Bose–Hubbard model on the stacked kagome lattice at filling 1

Each site of the infinite stacked kagome lattice (kagome layers directly above one another) holds any number of bosons, n = b†b. A site has 4 in-plane bonds and 2 interlayer bonds.
H = −Σ_in-plane K_ij − ½ Σ_interlayer K_ij + Σ u_i, with K_ij = b_i†b_j + h.c. and u = 6n(n − 1).
Bound e, the lowest energy per site at mean density ⟨n⟩ = 1.

Bounds and percentage ranges are rounded outwards (lower ends down, upper ends up). Gaps and other percentages come from the printed numbers.

Anderson's bound writes H as a sum of overlapping cluster Hamiltonians h, each at least its lowest level. Single bonds need no chemical potential here. Each h conserves N = Σ n, so small N can be diagonalized (levels at or near the minimum are rounded down, to certified floors). For the tail of large N, h is bounded by a sum of one-site floors, since ±K_ij ≤ n_i + n_j.
An in-plane bond has h = −K₁₂ + 0.2(u₁ + u₂). On |1, 1⟩, |2, 0⟩ (symmetrized) it is [0, −2; −2, 2.4]. For N = 0…2 the lowest levels are 0, −1, −1.1324. For whole n the floor is 1.2n² − 2.2n ≥ n − 2 on each end, so h ≥ N − 4, which is at least −1 from N = 3 on.
An interlayer bond has 1/2 times the h of an in-plane bond.
So e ≥ 2 × (−1.1324) − 0.5662 ≥ −2.831.

For the star of bonds around a site, let h be 0.58u − 1.91n at the centre, plus the mean of 0.35u − 0.73n − 2K over its 4 in-plane neighbours, plus the mean of 0.07u − 0.08n − 0.5K over its 2 interlayer neighbours. For N = 0…10 the lowest levels are 0, −2.411, −3.182, −3.738, −4.132, −4.389, −4.534, −4.5673, −4.469, −4.245, −3.905, and none is below −3.448 from there to N = 15. For whole n the floor is 3.48n² − 7.89n ≥ n − 5.41 on the centre, 0.525n² − 1.2075n ≥ n − 2.315 on each of 4 tips and 0.21n² − 0.5n ≥ n − 2.64 on each of 2 tips, so h ≥ N − 19.95, which is at least −3.95 from N = 16 on. The stars add up to H with u replaced by u − 2.72n, so e ≥ 2.72 − 4.5673 ≥ −1.848.

Trial states bound e from above. The best Gutzwiller product of one-site states that was found has probabilities P(0), P(1), … ≈ 0.174, 0.659, 0.159, 0.008, <0.001, … with |⟨b⟩| = 0.86. From its unrounded amplitudes, on-site energy 2.189 and hopping −3.687 give e ≤ −1.498. Products of clusters of 2 sites, holding 1/4 of the in-plane bonds, give −1.519. Those of 3 sites, holding 1/2 of the in-plane bonds, give −1.547.

In the table, a cluster's bonds first have equal weights within a class, each with its share of its ends. Then each u, n and bond gets its own weight. The chemical potential is optimized for every entry. Sectors up to the listed N (lower for a row's smaller clusters) are certified one by one, on symmetric states, which hold the lowest level by Perron–Frobenius. A star's rim is the bonds among its tips. Gaps from the reweighted bounds to −1.547 are relative to T = 3.69, the size of the hopping energy in the cluster product.
clusters | sites | N ≤ | states in the largest sector | e ≥ (equal) | e ≥ (reweighted) | gap | seconds
bonds | 2, 2 | 24 | 13 | −2.831 | −2.831 | 35% | 0.3
triangles + interlayer bonds | 3, 2 | 6 | 7 | −2.442 | −2.439 | 24% | 0.1
4-rings | 4 | 8 | 45 | −2.329 | −2.329 | 21% | 0.06
stars | 7 | 15 | 2981 | −1.862 | −1.847 | 8.1% | 1
stars with their rims | 7 | 15 | 5480 | −1.906 | −1.847 | 8.1% | 2

Once averaged over the lattice's symmetries, a state has the same ⟨n⟩, ⟨u⟩ and ⟨K⟩ throughout each class, and reweighting exploits that. The optimum of the equally weighted stars with their rims has these uncertified averages:
part | averages | its best share of the class's u or K
α: 1 site of degree 6 | ⟨n⟩ = 0.99, ⟨u⟩ = 2.01 | 0.56
β: 4 sites of degree 2 | ⟨n⟩ = 1.01, ⟨u⟩ = 1.87 | 0.37
γ: 2 sites of degree 1 | ⟨n⟩ = 0.99, ⟨u⟩ = 1.47 | 0.07
4 in-plane bonds α–β | ⟨K⟩ = 1.49 | 0.96
2 interlayer bonds α–γ | ⟨K⟩ = 1.43 | 1.00
2 in-plane bonds β–β | ⟨K⟩ = 1.62 | 0.04
After reweighting, ⟨u⟩ = 1.96 on sites, ⟨K⟩ = 1.53 on in-plane bonds and ⟨K⟩ = 1.48 on interlayer bonds. Leaving the weights of n, of u or of the bonds unoptimized gives −1.863, −1.892 or −1.894. With all weights free, also making equivalent sites agree on every P(n) up to n = 4 adds nothing visible. At the reweighted optimum (−1.847) the 7-site cluster has N = 7, and P(n) ≈ 0.158, 0.690, 0.147, 0.005, <0.001, … on a site of degree 6, against 0.171, 0.665, 0.157, 0.007, <0.001, … in the cluster product. Thus −1.847 ≤ e ≤ −1.547, and the Gutzwiller bound is too high by 1.3% to 9.5% of T.

With the hopping scaled by s, using reweighted stars with their rims:
s | e ≥ | Gutzwiller e ≤ | its largest |⟨b⟩|
1/4 | −0.062 | 0.000 | 0
1/2 | −0.343 | −0.064 | 0.52
3/4 | −0.970 | −0.649 | 0.78
5/4 | −2.845 | −2.467 | 0.90
3/2 | −3.910 | −3.505 | 0.92
2 | −6.149 | −5.699 | 0.95
As e is concave in s, the true hopping energy at s = 1 is at least (−6.149 + 1.547)/1 = −4.602 and at most (−1.547 + 0.343)/0.5 = −2.408.